Delsarte–Yudin and Cohn–Woo three-point bounds for 11 particles on the sphere S⁴ with the logarithmic repulsion −ln r

N = 11 classical particles lie on the unit sphere in ℝ⁵, and r is the chord between two. The energy E sums −ln r over all 55 pairs, and E₀ is its minimum.

Bounds are rounded outwards (lower ones down, upper ones up). The percentages that pairs and triples leave or close come from the printed bounds.

With t = x·y = 1 − r²/2, a pair has f(t) = −½ ln(2 − 2t). The zonal polynomials of S⁴ are P₁ = t, P₂ = (5t² − 1)/4, P₃ = (7t³ − 3t)/4, P₄ = (21t⁴ − 14t² + 1)/8, … By the addition theorem, each structure factor S_k = 1 + (2/11) Σ_pairs P_k(t) is a sum of squares. For h = Σ c_k P_k,
E = 60.5 c₀ − 5.5 h(1) + Σ_pairs (f − h) + 5.5 Σ_(k≥1) c_k S_k,
so E₀ ≥ 60.5 c₀ − 5.5 h(1) if h ≤ f and c₁, c₂, … ≥ 0.

Where should h touch f? The uniform moments are ⟨t^j⟩ = 0, 1/5, 0, 3/35, … If S₁ to S_m vanished, a particle's 10 partners would have Σ t^j = 11⟨t^j⟩ − 1 = −1, 6/5, −1, −2/35, … up to j = m. Rule m, the Gauss or Radau quadrature for these sums, puts w partners at each root t of a polynomial. As f's derivatives are nonnegative, its Hermite interpolant there is an h ≤ f. Each has c_k ≥ 0, and proves E₀ ≥ 5.5 Σ w f. The last column is the rule's own 1 + Σ w P_(m+1)(t), which no real configuration can make negative. All entries are calculated from the unrounded t and w.
m | polynomial | t (w) | f(t) | lower bound | S_(m+1)
1 | 10t + 1 | −1/10 (10) | −0.3942 | −21.69 | −1.4
2 | (t + 1)(45t − 1) | −1 (1.2), 0.022 (8.8) | −0.6931, −0.3353 | −20.797 | −0.34
3 | 25t² + 20t − 1 | −0.847 (1.65), 0.047 (8.35) | −0.6534, −0.3224 | −20.7281 | 2.4
At m = 4, the rule has a root outside (−1, 1). Rule 3 has S₅ = 1.2, S₆ = 0.27, S₇ = 1.0, S₈ = 1.2, S₉ = 1.4, and nothing negative up to k = 16, so by duality those degrees add nothing.

For an explicit h of degree 3, round the nodes to −0.8, −0.8, 0, 0 (doubled where h is tangent). Calculated unrounded and shown to 6 decimals, f's divided differences are
order 0: −0.640467, −0.640467, −0.346574, −0.346574
order 1: 0.277778, 0.367367, 0.5
order 2: 0.111986, 0.165792
order 3: 0.067257
h = −0.640467 + 0.277778(t + 0.8) + 0.111986(t + 0.8)² + 0.067257(t + 0.8)²t
= −0.346574 + 0.5t + 0.219597t² + 0.067257t³
= −0.302654 + 0.528824 P₁ + 0.175678 P₂ + 0.038433 P₃.
Here f − h = (t + 0.8)²t² f⁽⁴⁾(ξ)/24 ≥ 0, h(1) = 0.440281 and E₀ ≥ −20.733.

Could real particles follow rule 3? Call its shells A, B. The polynomials ℓ_a = Σ ℓ_ak P_k that are 1 on shell a and 0 on the others are 0.0528 − 1.118 P₁, 0.9472 + 1.118 P₁. Sums of their products would be uniform averages, so a pair in shell c, at t, would carry 11 Σ ℓ_ak ℓ_bk P_k(t)/n_k − ℓ_a(1)δ_bc − ℓ_b(1)δ_ac triangles with the other sides a and b, where n_k = 1, 5 counts harmonics. The table uses the unrounded t and ℓ.
ab on c | Gram determinant | count
AA on A | −2.37 | −0.169
AB on A | −0.37 | 0.815
BB on A | 0.274 | 7.54
AA on B | −0.37 | 0.16
AB on B | 0.274 | 1.485
BB on B | 0.994 | 5.869
The count is negative for AA on A. The count is positive, although a negative determinant forbids the triangle, for AB on A and AA on B. About one particle, each of its B partners would see others at azimuthal cosines −0.851 (×1.485), 0.045 (×5.869), so (from the unrounded values) their structure factors on S³ would start 0, 0, 0.17, 2.36, 1.34, −0.07, first negative at k = 6.

For three distinct particles x, y, z let u = x·y, v = x·z, p = y·z − uv and q = (1 − u²)(1 − v²). The zonal polynomials of the azimuths about x become Q₀ = 1, Q₁ = p, Q₂ = (4p² − q)/3, Q₃ = 2p³ − pq, Q₄ = (16p⁴ − 12p²q + q²)/5, Q₅ = (16p⁵ − 16p³q + 3pq²)/3, … Averaged over triples, M_k[i, j] = 9⟨u^i v^j Q_k⟩ + ⟨u^(i+j) (1 − u²)^k⟩ is positive semidefinite, by the same addition theorem, and the Gram determinant requires q ≥ p². A semidefinite program adds this up to total degree D, and interval arithmetic verifies its bound.
D | moments | nearest shells t (w) with w > 0.06, uncertified | lower bound | seconds
6 | 22 | −1 (0.7), −0.7 (1), 0.02 (7.3), 0.21 (1.1) | −20.7092 | 0.07
8 | 40 | −1 (0.5), −0.85 (0.9), −0.21 (0.9), 0.01 (6.2), 0.23 (1.5) | −20.6869 | 0.1
10 | 66 | …, −0.82 (0.5), −0.48 (0.4), −0.06 (4.3), 0.11 (3.8), 0.33 (0.3) | −20.6827 | 0.2
12 | 101 | …, −0.88 (0.3), −0.72 (0.3), −0.2 (1.5), 0.03 (6.1), 0.26 (1.1) | −20.6800 | 1.4
14 | 146 | …, −0.78 (0.4), −0.35 (0.5), −0.06 (3.9), 0.09 (3.7), 0.28 (0.7) | −20.6791 | 4.6
16 | 203 | …, −0.48 (0.1), −0.17 (1.6), 0.03 (5.6), 0.23 (1.3), 0.36 (0.1) | −20.6786 | 24

The best of 1000 numerical descents has, numerically, 2 kinds of site (6 + 5), with t from −1 to 0.309. Its verified energy gives −20.6786 ≤ E₀ ≤ −20.6591. Random positions average −15.206, so the correlation energy (the amount that the upper bound saves) is 5.453. Pairs alone leave 1.3% of the correlation energy. Triples close 27.4% of that at D = 6, 59.7% at D = 8, 65.8% at D = 10, 69.7% at D = 12, 71.0% at D = 14 and 71.7% at D = 16, leaving 0.36%.

At D = 8 the gain over pairs (uncertified) falls to 94% without q ≥ p², 82% without M₀, 40% without M₁ and 59% without M₂. It stays above 95% without any one of M₃ and M₄. At D = 16, S₁ to S₅ are 0, 0.0084, 0.037, 2.6, 0.46 in the relaxed optimum (where 0 means under 10⁻⁴) and 0, 0.034, 1.0×10⁻⁸, 2.6, 0.59 in the trial. On the trial, the certificate's slack comes from M₂ (91%), M₀ (7%) and smaller terms (2%). No pair's slack can exceed the gap, so interval bounds on it show that a ground state has every r in [0.24, 0.41] or [0.68, 2].